The scattering length of the finite-range potential (1 − r³)² in the s wave, bounded by its Born series

In the continuum in three dimensions, H = −∇² + g v(r) (ħ = 1, mass ½), with v(r) = (1 − r³)² for r < 1 and v = 0 beyond. At zero energy and ℓ = 0 the radial function R approaches 1 − a/r. How tightly do N Born terms confine a at g = 60 and g = −5.2, and what changes with ℓ = 1?

Bounds are rounded outwards (lower ones down, upper ones up), as is the limit on the eigenvalues x, but coefficients in formulas go to the nearest. Percentages, except shares of μ, come from the printed numbers.

Expand R = Σ(−g)ⁿfₙ from the free solution f₀ = 1. Later orders are bounded and solve −fₙ₊₁″ − 2fₙ₊₁′/r = v fₙ with fₙ₊₁′(1) = −fₙ₊₁(1). Then a = m₀g − m₁g² + m₂g³ − …, with mₙ = fₙ₊₁(1).

v f₀ = 1 − 2r³ + r⁶
f₁ = 9/40 − r²/6 + r⁵/15 − r⁸/72
m₀ = 1/9 ≈ 0.1111111
v f₁ = 9/40 − r²/6 − 9r³/20 + 2r⁵/5 + 9r⁶/40 − 113r⁸/360 + 17r¹¹/180 − r¹⁴/72
f₂ = 11971/291200 − 3r²/80 + r⁴/120 + 3r⁵/200 − r⁷/140 − r⁸/320 + 113r¹⁰/39600 − 17r¹³/32760 + r¹⁶/19584
m₁ = 499/26180 ≈ 0.01906035
m₂ ≈ 0.003345978, m₃ ≈ 0.0005888054, m₄ ≈ 0.0001036447, m₅ ≈ 0.00001824477, m₆ ≈ 3.211674×10⁻⁶

These are moments of a positive measure μ on the eigenvalues x of the Birman–Schwinger kernel K = √v (−∇²)⁻¹ √v, and a = ∫ g dμ/(1 + gx). Here Tr K = 9/40 = 0.225 and Tr K² = 23/728 ≈ 0.031593, which exceeds each x², so 0 < x < 1/5.6. For g > −5.6, Jensen's inequality for dμ shows that (g/9)/(1 + 4491g/26180) is below a for repulsion and above it for attraction. For x dμ it gives a ≤ g/9 − (499g²/26180)/(1 + 0.175547g). For (1 − 5.6x)dμ, whose mean is (m₁ − 5.6m₂)/(m₀ − 5.6m₁) = 40849/553280, it gives a ≥ 0.00745572g/(1 + 40849g/553280) + 0.103655g/(1 + 5g/28). With m₀m₂ − m₁² ≈ 8.4784×10⁻⁶, m₀m₃ − m₁m₂ ≈ 1.6473×10⁻⁶ and m₁m₃ − m₂² ≈ 2.7267×10⁻⁸, the two-point Gauss rule sharpens the first formula to (g/9 + 0.00252788g²)/(1 + 0.194294g + 0.00321601g²). Decimals are shown rounded, while these formulas, the Born sums and the bounds use unrounded ones. The tables use such rules for N moments, fixing nodes at the ends of the range as needed (Radau, Lobatto), and gaps are relative to a as found by direct integration.

At g = 60 the series diverges, its radius being below m₀/m₁ ≈ 5.829:
N | Born sum | lower | upper | gap
1 | 6.667 | 0.569 | 6.67 | 932%
2 | −61.95 | 0.590 | 0.810 | 34%
3 | 660.8 | 0.613 | 0.717 | 16%
4 | −6970 | 0.6505 | 0.704 | 8.2%
5 | 73620 | 0.6510 | 0.6556 | 0.70%
6 | −777600 | 0.654207 | 0.6554 | 0.18%
7 | 8213000 | 0.654216 | 0.654303 | 0.013%
Direct integration (uncertified) gives 0.654289, so the upper bound has 93% of the slack at N = 4. The hard sphere's a ≤ 1 beats the upper bound up to N = 1.

At g = −5.2 the sector has no bound state, since 5.2 < 5.6:
N | Born sum | lower | upper | gap
1 | −0.5778 | −8.09 | −0.57 | 113%
2 | −1.093 | −7.80 | −5.35 | 37%
3 | −1.564 | −7.61 | −6.49 | 17%
4 | −1.994 | −7.27 | −6.6476 | 9.4%
5 | −2.388 | −6.683 | −6.650326 | 0.49%
6 | −2.749 | −6.6516 | −6.65042022 | 0.018%
Direct integration (uncertified) gives −6.65042115, so the four-term sum misses by 70% and the Gauss rule by 0.042%.

With ℓ = 1, R approaches r − a/r², R/r = Σ(−g)ⁿfₙ, f₀ = 1 and −fₙ₊₁″ − 4fₙ₊₁′/r = v fₙ with fₙ₊₁′(1) = −3fₙ₊₁(1):
v f₀ = 1 − 2r³ + r⁶
f₁ = 3/40 − r²/10 + r⁵/20 − r⁸/88
m₀ = 3/220 ≈ 0.01363636
v f₁ = 3/40 − r²/10 − 3r³/20 + r⁵/4 + 3r⁶/40 − 93r⁸/440 + 4r¹¹/55 − r¹⁴/88
f₂ = 2421/640640 − 3r²/400 + r⁴/280 + 3r⁵/800 − r⁷/280 − 3r⁸/3520 + 93r¹⁰/57200 − r¹³/2860 + r¹⁶/26752
m₁ = 7461/15215200 ≈ 0.0004903649
m₂ ≈ 0.00001972459, m₃ ≈ 8.132958×10⁻⁷
Now Tr K = 3/40 = 0.075 and Tr K² = 387/200200 ≈ 0.0019331, so 0 < x < 1/22. For g > −22, 0.00504852g/(1 + 0.0198095g) + 0.00858784g/(1 + g/22) ≤ a ≤ 3g/220 − (7461g²/15215200)/(1 + 0.0402243g). At g = 60 that is 0.276 ≤ a ≤ 0.302, around the integrated 0.2876, a gap of 9.0% instead of 16%. The Gauss rule (3g/220 + 0.000187846g²)/(1 + 0.0497355g + 0.000342023g²) gives a ≥ 0.2865. Numerically, the largest x is 1/24.04 instead of 1/5.681, and its share of μ 83% instead of 97%.